Rydberg blockade on a 17-site patch of the honeycomb lattice, at detuning Δ = 1

17 atoms sit on a triangular grid of spacing 1 (dots are empty):
 .   .   1   2
   3   4   .   .
 5   .   6   7
   8   9   .  10
11   .  12  13
  14  15   .   .
 .   .  16  17
A radius of 2.3 blockades 61 pairs. No such pair may be doubly excited. In units of half the Rabi frequency, H = −Σ σˣᵢ − Δk on the allowed configurations, where k counts excited atoms and Δ = 1. Bound the lowest energy E₀.

Bounds, including those on Hψ/ψ, ⟨k⟩ and the cliques' levels, are rounded outwards (lower ones down, upper ones up). Widths come from the printed bounds.

Keeping the blockade only inside the cliques {1,2,7}, {3,4,5,6,8,9}, {10}, {11,14}, {12,13,15,16,17} enlarges the space, which can only lower the energy. Each clique is then a superatom whose drive grows as √size, with lowest level −(1 + √(1 + 4×6))/2 = −3, −(1 + √(1 + 4×5))/2 > −2.792, −(1 + √(1 + 4×3))/2 > −2.303, −(1 + √(1 + 4×2))/2 = −2 and −(1 + √(1 + 4×1))/2 > −1.619, so E₀ ≥ −3 − 2.792 − 2.303 − 2 − 1.619 = −11.714.

Off-diagonal elements are ≤ 0, so E₀ ≥ min Hψ/ψ for any ψ > 0 (Barta). The N(k) configurations with k excitations leave at most F(k) atoms free to be excited. Take ψ = 0.71ᵏ. Then Hψ/ψ (last column) is lowest for an excited set that leaves the most free:
k | N | such a set | its free atoms | F | −k/0.71 − k − 0.71F ≥
0 | 1 | {} | {1…17} | 17 | −12.07
1 | 17 | {2} | {3,5,8…17} | 12 | −10.93
2 | 75 | {2,3} | {10…17} | 8 | −10.5
3 | 102 | {2,3,10} | {11,14,15,16,17} | 5 | −10.78
4 | 43 | {2,3,10,11} | {16,17} | 2 | −11.06
5 | 5 | {1,5,10,14,17} | {} | 0 | −12.05
So this ψ gives E₀ ≥ −12.07. From above, ψ = 0.75ᵏ weights the rows by N×0.5625ᵏ ≈ 1, 9.56, 23.7, 18.2, 4.30, 0.282. The unrounded weights give ⟨k⟩ ≥ 2.281, so E₀ ≤ −(1 + 2/0.75)⟨k⟩ ≤ −8.36.

Now let ψ be any function of k. Barta gives E₀ ≥ −10.88 if every ratio r(k) = ψ(k+1)/ψ(k) has F(k)r(k) ≤ 10.88 − k − k/r(k−1). Rounding each down:
  r(0) = 10.88/17 → 0.64
  r(1) = (10.88 − 1 − 1/0.64)/12 → 0.693
  r(2) = (10.88 − 2 − 2/0.693)/8 → 0.749
  r(3) = (10.88 − 3 − 3/0.749)/5 → 0.774
  r(4) = (10.88 − 4 − 4/0.774)/2 → 0.856
and finally 10.88 − 5 − 5/0.856 ≈ 0.039 ≥ 0. This is a tridiagonal eigenproblem with squared off-diagonals (k+1)F(k) = 17, 24, 24, 20, 10. Rayleigh's upper bound replaces F(k) by its mean (k+1)N(k+1)/N(k), giving 17, 2²×75/17 ≈ 17.6, 3²×102/75 ≈ 12.2, 4²×43/102 ≈ 6.75, 5²×5/43 ≈ 2.91.

Or each excited atom brings its own factor:
atoms | neighbours | factor | true occupation ≈
2, 17 | 2: {1,4,6,7} | 0.88 | 0.48
1, 16 | 1: {2,3,4,6,7} | 0.88 | 0.11
10 | 10: {6,7,9,12,13} | 1.2 | 0.60
3, 14 | 3: {1,4,5,6,8,9} | 0.87 | 0.31
5, 11 | 5: {3,4,6,8,9,11} | 0.87 | 0.21
4, 15 | 4: {1,2,3,5…9} | 0.3 | 0.02
7, 13 | 7: {1,2,4,6,9,10,12,13} | 0.34 | 0.02
8 | 8: {3,4,5,6,9,11,12,14,15} | 0.3 | 0.03
6, 12 | 6: {1…5,7,8,9,10,12,13} | 0.2 | 0.003
9 | 9: {3…8,10…15} | 0.2 | 0.004
Of the 243 configurations, none is worse than the first of these three:
  {4,10,15} excited, none free: −3 − 2/0.3 − 1/1.2 ≥ −10.500
  {2,5,10,15} excited, none free: −4 − 1/0.88 − 1/0.87 − 1/1.2 − 1/0.3 ≥ −10.453
  {2,3,10,15} excited, none free: −4 − 1/0.88 − 1/0.87 − 1/1.2 − 1/0.3 ≥ −10.453
So E₀ ≥ −10.500, against −12.07 with one factor.

Barta's and Rayleigh's bounds, each optimized separately, with parameters counted after symmetry and widths relative to the 4.2343 that driving provably gains below −5:
  ψ(k), from the two tridiagonal eigenvalues (5 parameters): [−10.8749, −8.5160], 56%
  a factor per excited atom (10 parameters): [−10.3927, −9.1716], 29%
  × a function of k (14 parameters): [−9.8607, −9.1917], 16%
  × a factor per free atom (22 parameters): [−9.3432, −9.2309], 2.7%
  × pair factors at distance 2 in the blockade graph (47 parameters): [−9.2757, −9.2326], 1.0%
  eigenvector (all 243 configurations): [−9.2344, −9.2343]

Eigenvectors also give E₀ ≥ −8.54 at Δ = 0.75 and −10.011 at 1.25. By concavity in Δ, the ground state's ⟨k⟩ lies between 4(9.2343 − 8.54) = 2.7772 and 4(10.011 − 9.2343) = 3.1068.